Inner projections for two particles in a two-dimensional trap, with Lorentzian repulsion

Two particles in ℝ² have H = ½(p₁² + p₂² + r₁² + r₂²) + V in oscillator units, with V = 30/(4 + r²) at distance r. E is the lowest level with relative angular momentum 2 (as for bosons) and an unexcited centre of mass.

Bounds are rounded outwards (lower ones down, upper ones up). Gaps come from the printed numbers.

Write the state as f(r) times the free r² exp(−r²/4). On f, H = 4 + K + V, and means ⟨…⟩ have the weight r⁵ exp(−r²/2). Here Krᵏ = k rᵏ − k(k + 4) rᵏ⁻², so Kr² = −12 + 2r² and Kr³ = −21r + 3r³. Its levels are 0, 2, 4, 6, … ⟨Krᵏ⟩ = 0 and ⟨r⟩ = μ = (15/8)√(π/2) ≈ 2.349964 give ⟨r²⟩ = 6, ⟨r³⟩ = 7μ, ⟨r⁴⟩ = 48, ⟨r⁵⟩ = 63μ, ⟨r⁶⟩ = 480, ⟨r⁷⟩ = 693μ and ⟨r⁸⟩ = 5760.

Schwarz's inequality gives V ≥ |g⟩⟨g|/⟨g²/V⟩ for any g. Choosing g = (K − ε)f makes this weaker repulsion solvable: it lifts as many of K's levels above ε as the quadratic form G = ⟨fg⟩ + ⟨g²/V⟩ has negative directions. Try f = 1, with Kf = 0 and 1/V = (4 + r²)/30:
⟨(4 + r²)f²⟩ = ⟨4 + r²⟩ = 4 + 6 = 10.
So G = (1/3)ε² − ε, negative from 0 to 3.000. K's next level is 2, so this proves only E − 4 ≥ 2.

At ε = 2.846, two levels must be lifted:
f = 1 − 0.084r² − 0.014r³
g = −1.838 + 0.294r + 0.071064r² − 0.002156r³
⟨fg⟩ ≈ −0.4029
⟨g²/V⟩ ≈ 0.1929;
f = 1 + 0.26r² + 0.079r³
g = −5.966 − 1.659r − 0.21996r² + 0.012166r³
⟨fg⟩ ≈ ⟨−5.966 − 1.659r − 1.77112r² − 0.890488r³ − 0.1882506r⁴ − 0.01421368r⁵ + 0.000961114r⁶⟩ ≈ −45.81861
⟨g²/V⟩ ≈ ⟨4.745754 + 2.639358r + 1.903351r² + 0.7377946r³ + 0.1802969r⁴ + 0.01877514r⁵ + 0.000286922r⁶ − 0.0001784022r⁷ + 4.933719×10⁻⁶r⁸⟩ ≈ 45.81427.
G ≈ [[−0.2100, 0.000360], [0.000360, −0.00434]] is negative definite, so E − 4 ≥ 2.846. Bazley's projection on 1, 2, 4, 8 and 16 of K's eigenfunctions gives 2.000, 2.8422, 2.846229, 2.846252268 and 2.846252340.

Building f from the first n of 1, r², r³, …, with Rayleigh–Ritz in the same, encloses E − 4. Gaps are relative to V's shift of this level, about 2.85.
n | lower | upper | gap | time
2 | 2.842 | 2.854 | 0.42% | 7 ms
3 | 2.846228 | 2.846271 | 0.0015% | 40 ms
4 | 2.8462466 | 2.8462549 | 0.00029% | 10 ms
6 | 2.846252287 | 2.846252351 | 2.2×10⁻⁶% | 20 ms
So, with Bazley's lower bound, 6.846252340 ≤ E ≤ 6.846252351.